Weighted Anderson clusters for the spin-(½, 1) Heisenberg dimerized J₁–J₂ chain

Each cell n ∈ ℤ has spins aₙ and bₙ of lengths ½ and 1 (ħ = 1), and

H = Σₙ [aₙ·bₙ + 1.5 bₙ·aₙ₊₁ + 2 (aₙ·aₙ₊₁ + bₙ·bₙ₊₁)].

Bound the ground-state energy per cell, e, by sharing each coupling among its copies in a finite cluster, equally and then optimally.

Gaps come from the printed, rounded bounds.

If the translates of K add up to H, then e is at least K's lowest level. All bounds are verified and rounded outwards. On the consecutive sites a₁, b₁, a₂, b₂ (written a₁…b₂), equal shares give

K = (1/2) (a₁·b₁ + a₂·b₂) + (3/2) b₁·a₂ + 2 (a₁·a₂ + b₁·b₂).

For total spin 0, with a₁ + b₁ of length ½ or 3/2, the matrix is [[−10/3, −5√2/6], [−5√2/6, −59/12]]. The sectors of K begin at −(33 + √129)/8 ≈ −5.545 for total spin 0 (2 multiplets), −4.193 for 1 (4), −1.121 for 2 (3) and 3.75 for 3 (1). So e ≥ −5.545.

On b₁…b₃, equal shares give

K = (1/2) (a₂·b₂ + a₃·b₃) + (3/4) (b₁·a₂ + b₂·a₃) + 2 a₂·a₃ + b₁·b₂ + b₂·b₃.

The sectors of K begin at −3.905 for total spin 0 (4 multiplets), −4.619 for 1 (9), −2.689 for 2 (8), 0.106 for 3 (4) and 3.75 for 4 (1). So e ≥ −4.619.

The lowest multiplet has ⟨a₂·b₂⟩ = 0.17 and ⟨a₃·b₃⟩ = 0.10; ⟨b₁·a₂⟩ = −0.31 and ⟨b₂·a₃⟩ = −0.22. To first order, moving part of a positive coupling to a copy with a higher mean raises the level. Optimizing and rounding gives

K = 1.25 a₂·b₂ − 0.25 a₃·b₃ + 0.25 b₁·a₂ + 1.25 b₂·a₃ + 2 a₂·a₃ + b₁·b₂ + b₂·b₃.

The sectors of K begin at −3.518 for total spin 0, −4.550 for 1, −3.845 for 2, −0.601 for 3 and 3.75 for 4. So e ≥ −4.550. This cluster's −4.549 in the table below uses the shares before rounding.

Matrix-product states of bond dimension χ give e ≤ −3.501 (χ = 2), −3.805 (χ = 4), −3.866 (χ = 8), −3.901 (χ = 16), −3.907 (χ = 32) and −3.908 (χ = 48). For 10 of the 15 clusters tried, picked by their results, the table has the lower bound with equal shares, that level's total spin, and the bound with optimized shares. A gap is the distance to −3.908 as a fraction of |e| ≈ 3.908.

cluster | spins | states | equal shares | total spin | gap | optimized | gap | time
a₁…b₂ | 4 | 36 | −5.545 | 0 | 42% | −5.545 | 42% | 0.01 s
b₁…b₃ | 5 | 108 | −4.619 | 1 | 18% | −4.549 | 16% | 0.03 s
b₁…a₄ | 6 | 216 | −4.388 | ½ | 12% | −4.181 | 7.0% | 0.07 s
b₁…b₄ | 7 | 648 | −4.309 | ½ | 10% | −4.149 | 6.2% | 0.1 s
b₁…a₅ | 8 | 1296 | −4.350 | 0 | 11% | −4.135 | 5.8% | 0.4 s
a₁…a₅ | 9 | 2592 | −4.284 | ½ | 9.6% | −4.086 | 4.6% | 0.7 s
b₁…b₅ | 9 | 3888 | −4.173 | 1 | 6.8% | −4.035 | 3.2% | 0.7 s
a₁…b₅ | 10 | 7776 | −4.088 | 3/2 | 4.6% | −4.012 | 2.7% | 2 s
b₁…a₆ | 10 | 7776 | −4.181 | ½ | 7.0% | −4.011 | 2.6% | 2 s
a₁…a₆ | 11 | 15552 | −4.157 | 0 | 6.4% | −4.007 | 2.5% | 5 s

So −4.007 ≤ e ≤ −3.908. The lower bound comes from the row a₁…a₆, whose shares are listed below. The cluster a₁…a₅, which cuts b₀·a₁, a₀·a₁, b₀·b₁ on the left and a₅·b₅, a₅·a₆, b₄·b₅ on the right, leaves an optimized gap of 0.178, which is 1.4 times the 0.127 of b₁…b₅, which cuts a₁·b₁, a₁·a₂, b₀·b₁ on the left and b₅·a₆, a₅·a₆, b₅·b₆ on the right. On a₁…a₅ optimizing gains 0.198. With the rest kept equal, reweighting aₙ·bₙ alone recovers 22% of the unrounded gain; bₙ·aₙ₊₁ alone, 23%; aₙ·aₙ₊₁ and bₙ·bₙ₊₁ alone, 31% (separate gains need not add up).

On a₁…a₆, the rounded shares below, listed from left to right, prove e ≥ −4.007. At the optimum, some state of the lowest level gives all copies of a term one mean. The means are uncertified.

term | copies' means at equal shares | new shares | common mean at the optimum | trial state
aₙ·bₙ | −0.78, 0.25, 0.14, 0.33, 0.38 | 0.07, 0.06, 0.34, 0.28, 0.25 | 0.332 | 0.337
bₙ·aₙ₊₁ | −0.40, −0.28, −0.53, −0.44, −0.78 | 0.1, 0.45, 0.56, 0.37, 0.02 | −0.514 | −0.527
aₙ·aₙ₊₁ | 0.06, −0.63, −0.25, −0.48, −0.38 | 0.2, 0.47, 0.69, 0.5, 0.14 | −0.411 | −0.396
bₙ·bₙ₊₁ | −1.49, −1.32, −1.26, −1.56 | 0.31, 0.68, 0.67, 0.34 | −1.373 | −1.332

Periodic rings have the uncertified energies per cell −4.1340 for 4 cells (below [−4.007, −3.908]), −3.6473 for 5 (above) and −3.9857 for 6 (inside).

With coupling J on aₙ·aₙ₊₁ and bₙ·bₙ₊₁, the cluster b₁…b₃ has these rounded best shares. The upper bounds use χ ≤ 16.

J | equal-share bound | shares of aₙ·bₙ | bₙ·aₙ₊₁ | bₙ·bₙ₊₁ | e ≥ | e ≤
0.5 | −1.794 | 0.7, 0.3 | 0.9, 0.6 | 0.3, 0.2 | −1.777 | −1.729
1 | −2.538 | 0.9, 0.1 | 0.25, 1.25 | 0.55, 0.45 | −2.472 | −2.297
3 | −6.824 | 1.25, −0.25 | 0.25, 1.25 | 1.5, 1.5 | −6.780 | −5.662
4 | −9.054 | 1.25, −0.25 | 0.25, 1.25 | 2, 2 | −9.022 | −7.463